How small can Hg³¹⁺ be?

Hg³¹⁺ (indium-like mercury) has 49 electrons and a fixed nucleus, with H = Σᵢ(−½∇ᵢ² − 80/rᵢ) + W (continuum, nonrelativistic, atomic units), where W sums 1/rᵢⱼ over 1176 pairs. What do bounds on energies prove about ⟨Σrᵢ⟩, ⟨Σrᵢ²⟩ and ⟨Σ1/rᵢ²⟩ in an exact ground state, of energy E?

Bounds are rounded outwards (lower ones down, upper ones up), as are the two percentages that pin ⟨Σ1/rᵢ²⟩. The gap and percentages come from the printed numbers.

The Hartree–Fock determinant [Kr] 4d¹⁰ 4f³ ⁴I° gives E ≤ −17925. So for an observable A and any number t, a lower bound L on H + tA gives, in the ground state, t⟨A⟩ ≥ L − E ≥ L + 17925. Smearing the 49 electrons to Gaussians of width s lowers their repulsion, and their difference from a screening charge (charges q shaped like exp(−r²/a²)) has a positive Coulomb energy. Dropping that square gives Onsager's inequality W ≥ Σᵢu(rᵢ) − D, with u(r) = maxₛ[Σq erf(r/√(a² + s²))/r − 1/(√(2π)s)] and D = ΣΣqq′/√(π(a² + a′²)). That leaves independent electrons, whose lowest levels we add up. At t = 0, (q, a) = (1.6, 0.018), (5.8, 0.051), (15.8, 0.13), (25.6, 0.34) gives D ≤ 4883.31 (the unrounded sum of self-energies near 56.7, 263, 766, 769 and cross terms near 194, 217, 136, 740, 487, 1254). At a few radii, with one term for each Gaussian and the smeared electron's self-energy last, adding the terms as rounded:

r | best s | u(r) | screened charge 80 − ru
0.01 | 0.013 | 76 + 123 + 136 + 85 − 31 = 389 | 76.1
0.02 | 0.015 | 62 + 118 + 135 + 85 − 27 = 373 | 72.5
0.05 | 0.024 | 31.4 + 91.7 + 128.7 + 84.1 − 16.6 = 319.3 | 64.0
0.1 | 0.038 | 16.0 + 56.5 + 111.2 + 82.1 − 10.5 = 255.3 | 54.5
0.2 | 0.066 | 8.0 + 29.0 + 74.9 + 75.0 − 6.0 = 180.9 | 43.8
0.5 | 0.16 | 3.20 + 11.60 + 31.58 + 48.13 − 2.49 = 92.02 | 34.0
1 | 0.40 | 1.60 + 5.80 + 15.79 + 25.42 − 1.00 = 47.61 | 32.4

Lower bounds on the filled levels of −½∇² − 80/r + u are 1s² −2826.19, 2s² −513.84, 2p⁶ −497.53, 3s² −155.09, 3p⁶ −147.19, 3d¹⁰ −132.11, 4s² −63.19, 4p⁶ −59.63, 4d¹⁰ −53.01, 4f³ −44.36, so E ≥ −13327.00 − 4883.31 ≥ −18211. That gap, 286 or 1.6% of the upper bound's size, gets divided by t, so t can't be small, while a large t distorts the atom.

The virial theorem puts the kinetic energy at T ≤ 18211. Hardy's inequality gives ⟨Σ1/rᵢ²⟩ ≤ 8T ≤ 145688. Filling oscillator shells, 2 × 1.5 + 6 × 2.5 + 12 × 3.5 + 20 × 4.5 + 9 × 5.5 = 199.5, gives ⟨Σrᵢ²⟩ ≥ 199.5²/2T ≥ 1.09. Filling hydrogenic ones gives ⟨Σ1/rᵢ⟩ ≤ 2√((2/2 + 8/8 + 18/18 + 21/32)T) ≤ 517, so ⟨Σrᵢ⟩ ≥ 49²/517 ≥ 4.6. Adding tA to the one-electron potential, and refitting the screening, gives, around the best t:

A | t | L | ⟨A⟩
Σ1/rᵢ² | −0.015 | −18751 | ≤ 55067
Σ1/rᵢ² | −0.03 | −19377 | ≤ 48400
Σ1/rᵢ² | −0.07 | −21737 | ≤ 54458
Σ1/rᵢ² | 0.02 | −17588 | ≥ 16850
Σ1/rᵢ² | 0.05 | −16808 | ≥ 22340
Σ1/rᵢ² | 0.1 | −15779 | ≥ 21460
Σrᵢ | 150 | −16548 | ≥ 9.1
Σrᵢ | 300 | −15055 | ≥ 9.5
Σrᵢ | 700 | −11625 | ≥ 9.0
Σrᵢ² | 200 | −17487 | ≥ 2.19
Σrᵢ² | 500 | −16651 | ≥ 2.54
Σrᵢ² | 1000 | −15592 | ≥ 2.33

With the term 500r², (q, a) = (1.5, 0.017), (5, 0.046), (12.4, 0.12), (30, 0.23) gives D ≤ 5791.81 and, per electron, the lower bounds 1s² −2794.49, 2s² −482.60, 2p⁶ −466.71, 3s² −113.99, 3p⁶ −107.18, 3d¹⁰ −94.90, 4s² 12.55, 4p⁶ 14.39, 4f¹³ 15.73, so H + tA ≥ −10858.57 − 5791.81 ≥ −16651. Hence ⟨Σrᵢ²⟩ ≥ (−16651 + 17925)/500 ≥ 2.54. Compared with t = 0, this filling has 10 more in 4f, with 10 fewer in 4d.

With the term 300r, (q, a) = (1.5, 0.017), (5.2, 0.047), (13.9, 0.11), (28.4, 0.25) gives D ≤ 5817.20 and, per electron, the lower bounds 1s² −2780.42, 2s² −458.65, 2p⁶ −444.37, 3s² −78.75, 3p⁶ −72.93, 3d¹⁰ −62.78, 4s² 50.69, 4p⁶ 52.54, 4d¹⁰ 54.86, 4f³ 54.99, so H + tA ≥ −9237.05 − 5817.20 ≥ −15055. Hence ⟨Σrᵢ⟩ ≥ (−15055 + 17925)/300 ≥ 9.5.

The term −0.03/r² lowers the effective l of s states to √(¼ − 0.06) − ½ = −0.064. Then (q, a) = (1.7, 0.017), (5.8, 0.049), (16.2, 0.13), (25.2, 0.34) gives D ≤ 4994.51 and, per electron, the lower bounds 1s² −3263.98, 2s² −557.60, 2p⁶ −507.12, 3s² −164.38, 3p⁶ −148.73, 3d¹⁰ −132.14, 4s² −65.80, 4p⁶ −59.97, 4d¹⁰ −52.93, 4f³ −44.12, so H + tA ≥ −14381.50 − 4994.51 ≥ −19377. Hence ⟨Σ1/rᵢ²⟩ ≤ (−19377 + 17925)/(−0.03) ≤ 48400.

For comparison, per electron in the determinant's (not canonical) orbitals:

subshell | ⟨1/r²⟩ | ⟨r⟩ | ⟨r²⟩
1s | 12654 | 0.0189 | 0.000478
2s | 1417 | 0.0796 | 0.00743
2p | 473 | 0.0673 | 0.00548
3s | 327 | 0.199 | 0.0453
3p | 109 | 0.190 | 0.0416
3d | 63.3 | 0.166 | 0.0320
4s | 94.7 | 0.414 | 0.192
4p | 31.5 | 0.414 | 0.193
4d | 17.7 | 0.408 | 0.190
4f | 10.9 | 0.383 | 0.167
sum over all 49 | 33509 | 12.3 | 4.65

So ⟨Σ1/rᵢ²⟩, of which 1s supplies 76%, is pinned between 66% and 145% of the determinant's value. The bound on ⟨Σrᵢ⟩ reaches 77% (from T alone, 37%), and that on ⟨Σrᵢ²⟩, of which 4d supplies 41%, reaches 55% (from T alone, 23%). Neither gets an upper bound, since for t < 0 the energy is unbounded below.